Building a superpotential for a potential that changes its power in four dimensions, one function at a time

In the continuum in four dimensions, H = −∇² + V(r) (ħ = 1, mass ½), with V(r) = 0.5√(1 + r⁴). Bound the lowest level E with ℓ = 0 and with ℓ = 2 by factorizing H. Errors are relative to the kinetic energy.

Bounds are rounded outwards (lower ones down, upper ones up). Errors come from the printed numbers, unless stated otherwise.

For ℓ = 0 and any φ(r), let A = d/dr − 3/(2r) + φ. On reduced radial functions H = A†A + L, where L = V + φ′ + 3φ/r − φ², so E ≥ inf L (Barta), as A†A ≥ 0. If the solution of Au = 0 has a finite norm and energy, it gives the upper bound ⟨L⟩. Maximizing inf L is a convex problem. Of 33 candidate terms, each step adds the one that does best and can be rounded and proved in interval arithmetic, with near ties going to the shorter formula. A few of the others, picked by rank, are compared with it, using unrounded and uncertified optima. The tables give each step's bounds, L at a few radii, and the time to round and prove the lower bound. Errors are measured from the middle of the node count's interval.

1. Alone, r leaves an error of 3.0%. Using r/√(25 + r²) instead would make it 2.8 times as large, and using r/(25 + r²) instead would make it 4.5 times as large. With φ = 0.69r, L = 2.76 − 0.4761r² + 0.5√(1 + r⁴) ≥ 2.912, tightest at r ≈ 1.8. Here u = r^(3/2) exp(−0.345r²).
2. Adding r/(1 + r²) removes 90% of the error. That gain would be 79% as large with r e^(−r), under 1% with e^(−r) and under 1% with a constant. With φ = 0.707r − 0.0947r/(1 + r²), L = 2.828 − 0.499849r² + 0.5√(1 + r⁴) − 0.3788/(1 + r²) + 0.1339058r²/(1 + r²) + 0.18043191r²/(1 + r²)² ≥ 2.9489, tightest at r ≈ 0 and 1.6. Here u = r^(3/2) (1 + r²)^(0.04735) exp(−0.3535r²).
3. Adding √r removes 85% of the error. That gain would be 99% as large with r/√(0.25 + r²), 17% with r e^(−4r²) and 6.7% with r e^(−0.2r). With φ = 0.693r − 0.1353r/(1 + r²) + 0.0311√r, L = 0.10885/√r + 2.772 − 0.00096721r − 0.0431046r^(3/2) − 0.480249r² + 0.5√(1 + r⁴) − 0.5412/(1 + r²) + 0.00841566r^(3/2)/(1 + r²) + 0.1875258r²/(1 + r²) + 0.25229391r²/(1 + r²)² ≥ 2.95255, tightest at r ≈ 2.2.
4. Adding r e^(−4r²) removes 43% of the error. That gain would be 77% as large with r/√(25 + r²). With φ = 0.694r − 0.1353r/(1 + r²) + 0.02967√r + 0.006r e^(−4r²), φ′ = 0.694 + 0.1353(1 + r)(r − 1)/(1 + r²)² + 0.014835/√r + 0.006(1 − 8r²)e^(−4r²) and L ≥ 2.95282, tightest at r ≈ 1.2 and 2.4.
5. Adding r e^(−r²) removes 66% of the error. That gain would be 74% as large with r e^(−0.5r). With φ = 0.703r − 0.1122r/(1 + r²) + 0.010557√r + 0.011r e^(−4r²) − 0.00438r e^(−r²), φ′ = 0.703 + 0.1122(1 + r)(r − 1)/(1 + r²)² + 0.0052785/√r + 0.011(1 − 8r²)e^(−4r²) + 0.00438(2r² − 1)e^(−r²) and L ≥ 2.95306, tightest at r ≈ 1.6 and 2.7.

A validated node count gives 2.95318427 < E < 2.95318428, with a kinetic energy near 1.37.
step | lower | error | upper | error | L(0.4) | L(1) | L(1.6) | L(2.2) | L(3) | time
1 | 2.912 | 3.0% | 2.95369 | 0.037% | 3.190 | 2.991 | 2.915 | 2.927 | 3.003 | 10 ms
2 | 2.9489 | 0.31% | 2.9531891 | 0.00035% | 2.9678 | 2.9579 | 2.9489 | 2.9516 | 2.9559 | 30 ms
3 | 2.95255 | 0.046% | 2.95318452 | 0.000018% | 2.95348 | 2.95408 | 2.95260 | 2.95256 | 2.95515 | 50 ms
4 | 2.95282 | 0.027% | 2.95318442 | 0.000011% | 2.95779 | 2.95306 | 2.95309 | 2.95295 | 2.95407 | 90 ms
5 | 2.95306 | 0.0091% | 2.953184305 | 2.2×10⁻⁶% | 2.95610 | 2.95333 | 2.95306 | 2.95307 | 2.95309 | 0.1 s

Refitting without one term multiplies the final unrounded error by 170 (r), 130 (r/(1 + r²)), 5.4 (√r), 4.3 (r e^(−4r²)) and 2.9 (r e^(−r²)). At step 5 the dual optimum (uncertified), the lowest-energy distribution that these terms can't rule out, puts probabilities 0.15, 0.70 and 0.15 at r ≈ 0.655, 1.57 and 2.74. Its ⟨r⟩ ≈ 1.61 and ⟨V⟩ ≈ 1.58 compare with the true 1.61 and 1.58.

For ℓ = 2, L = V + φ′ + 7φ/r − φ².

1. Alone, r leaves an error of 0.47%. Using r/√(100 + r²) instead would make it 4.0 times as large, and using r/(100 + r²) instead would make it 6.9 times as large. With φ = 0.702r, L = 5.616 − 0.492804r² + 0.5√(1 + r⁴) ≥ 5.7, tightest at r ≈ 2.4. Here u = r^(7/2) exp(−0.351r²).
2. Adding r e^(−r) removes 90% of the error. That gain would be 95% as large with r/(1 + r²). With φ = 0.7056r − 0.054r e^(−r), L = 5.6448 − 0.49787136r² + 0.5√(1 + r⁴) − 0.432e^(−r) + 0.054r e^(−r) + 0.0762048r²e^(−r) − 0.002916r²e^(−2r) ≥ 5.712, tightest at r ≈ 2.0 and 3.4. Here u = r^(7/2) exp(−0.3528r² − 0.054e^(−r) − 0.054r e^(−r)).
3. Adding √r removes 26% of the error. That gain would be 73% as large with √(0.5 + r). With φ = 0.7r − 0.072r e^(−r) + 0.01104√r, L = 0.0828/√r + 5.6 − 0.0001218816r − 0.015456r^(3/2) − 0.49r² + 0.5√(1 + r⁴) − 0.576e^(−r) + 0.072r e^(−r) + 0.00158976r^(3/2) e^(−r) + 0.1008r²e^(−r) − 0.005184r²e^(−2r) ≥ 5.71234, tightest at r ≈ 1.8 and 3.0.

A validated node count gives 5.71329972 < E < 5.71329974, with a kinetic energy near 2.80.
step | lower | error | upper | error | L(1) | L(1.7) | L(2.3) | L(2.9) | L(4) | time
1 | 5.7 | 0.47% | 5.713374 | 0.0027% | 5.830 | 5.721 | 5.701 | 5.706 | 5.747 | 9 ms
2 | 5.712 | 0.046% | 5.7133023 | 0.000092% | 5.7426 | 5.7128 | 5.7123 | 5.7124 | 5.7128 | 30 ms
3 | 5.71234 | 0.034% | 5.7133011 | 0.000049% | 5.7359 | 5.71250 | 5.71274 | 5.71240 | 5.71734 | 40 ms

At step 3 the dual optimum (uncertified), the lowest-energy distribution that these terms can't rule out, puts probabilities 0.547 and 0.453 at r ≈ 1.77 and 2.97. Its ⟨r⟩ ≈ 2.31 and ⟨V⟩ ≈ 2.91 compare with the true 2.32 and 2.91.

These factorizations alone put the excitation energy between 2.7591 and 2.7603.